Sturmian bounds for BeHeH₂⁷⁺ as an uneven chain

Nuclei 1–4, of charges 2, 1, 4, 1, are fixed on the z axis at 0, 1.2, 2.4 and 4.8. An electron in ℝ³, at distances r₁, …, r₄ from them, has H = −½Δ − 2/r₁ − 1/r₂ − 4/r₃ − 1/r₄ in atomic units. We enclose its ground energy E.

Bounds are rounded outwards (lower ones down, upper ones up), and the ratios Mv/v up for E's lower bound and down for its upper one. Gaps and percentages of −E come from the printed bounds.

The point group is C∞v, and no two sites are equivalent. The table gives the distances Rᵢⱼ, the potential of the other charges Zⱼ, and ⟨H⟩ (rounded up) in each nucleus's own 1s orbital. Distances, overlaps and matrices are shown rounded, but used unrounded.
site | to 1 | to 2 | to 3 | to 4 | Σ Zⱼ/Rᵢⱼ | 1s energy
1 | 0 | 1.2 | 2.4 | 4.8 | 2.71 | −4.68
2 | 1.2 | 0 | 1.2 | 3.6 | 5.28 | −4.77
3 | 2.4 | 1.2 | 0 | 2.4 | 2.08 | −10.0
4 | 4.8 | 3.6 | 2.4 | 0 | 2.36 | −2.81
Site 3 gives E ≤ −10.0, and merging all 8 units of charge gives E ≥ −32.

In the inner product of −½Δ + k²/2, k/rᵢ = Σₙ Pᵢₙ/n, where Pᵢₙ projects on the n² Sturmians of shell n about site i (hydrogen orbitals, all with exponent k). So H ≥ −k²/2 exactly when K = Σ ZᵢPᵢₙ/n is at most k (Birman–Schwinger). Past shell N, replacing 1/n by 1/(N+1) raises K and gives a lower bound on E, while replacing it by 0 gives an upper bound. As Σₙ Pᵢₙ = 1, either leaves a finite matrix.

For N = 1, K ≤ 4 + ½Σ ZᵢPᵢ₁, and that sum's nonzero eigenvalues are those of Mᵢⱼ = S(Rᵢⱼ)Zⱼ, with the overlap S(R) = (1+kR)e^(−kR). For a positive v, the top one lies between the least and greatest (Mv)ᵢ/vᵢ (Collatz–Wielandt). At k = 6.1, S(1.2) = 0.0055 and the rest are under 0.0005. With v = 1 the greatest ratio is 4.006. So K ≤ 4 + 4.006/2 ≤ 6.1, and E ≥ −18.605.
For the upper bound, K ≥ Σ ZᵢPᵢ₁. At k = 3.95, S(1.2) = 0.050, S(2.4) = 0.00080 and the rest are under 0.0005. With v = 1 on {3} alone the least ratio is 4.000. So K reaches 4.000 ≥ 3.95, and E ≤ −7.80125.

More shells, with k tuned, give these bounds in interval arithmetic. Only functions invariant under C∞v are needed, as the ground state is positive.
N | functions | tail 8/(N+1) | lower | upper | gap/(−E) | time
1 | 4 | 4 | −18.1 | −8.0 | 101% | 20 ms
2 | 12 | 8/3 | −14.3 | −8.1 | 62% | 20 ms
3 | 24 | 2 | −12.6 | −8.3 | 43% | 20 ms
4 | 40 | 8/5 | −11.7 | −8.6 | 31% | 30 ms
6 | 84 | 8/7 | −10.8 | −9.1 | 17% | 40 ms
8 | 144 | 8/9 | −10.45 | −9.59 | 8.6% | 60 ms
12 | 312 | 8/13 | −10.23 | −9.89 | 3.4% | 0.1 s
16 | 544 | 8/17 | −10.16 | −9.99 | 1.7% | 0.4 s
20 | 840 | 8/21 | −10.130 | −10.034 | 0.96% | 0.9 s
From N = 12 to 20 the gap falls like N^−2.5. The upper bound passes site 3's −10.0 by N = 20. An uncertified Ritz calculation in 235 Gaussians gives −10.092.

A cut only misprices the weight beyond it. Here, uncertified, are the N = 20 trial state's weights ⟨Pᵢₙ⟩ in percent, the Gaussians' ⟨1/rᵢ⟩ = −∂E/∂Zᵢ, and the same derivative of the N = 2 lower bound.
site | n=1 | 2 | 3 | 4 | 5 | 6 | 7 | 8 | 9 | n>9 | ⟨1/rᵢ⟩ | at N=2
1 | <0.1 | <0.1 | 0.1 | 0.7 | 3.6 | 10.6 | 16.0 | 12.4 | 8.5 | 48.1 | 0.420 | 1.78
2 | 0.3 | 3.6 | 15.9 | 26.2 | 15.5 | 9.1 | 6.0 | 4.4 | 3.0 | 16.0 | 0.848 | 1.78
3 | 98.3 | 1.7 | <0.1 | <0.1 | <0.1 | <0.1 | <0.1 | <0.1 | <0.1 | <0.1 | 3.99 | 5.33
4 | <0.1 | <0.1 | <0.1 | 0.4 | 2.9 | 9.7 | 16.2 | 13.4 | 8.9 | 48.5 | 0.414 | 1.78
So ⟨−½Δ⟩ ≈ −10.09 + 2×0.420 + 0.848 + 4×3.99 + 0.414 ≈ 8.0. Cutting only some sites from 20 shells to 2 drops the lower bound from −10.13 to −12.18 for {1} (20% of −E), −11.11 for {4} (9.8%), −10.71 for {2} (5.8%) and −10.13 for {3} (the same to these digits).

Changing the charge of {1}, at N = 20:
charge | E
0.5 | [−9.485, −9.429]
1 | [−9.700, −9.630]
1.5 | [−9.915, −9.832]
2 | [−10.130, −10.034]
2.5 | [−10.35, −10.23]
3 | [−10.56, −10.44]
E is concave in it, with slope −⟨1/r₁⟩. So the chords from 2 to 0.5 and 3 prove 0.36 ≤ ⟨1/r₁⟩ ≤ 0.526.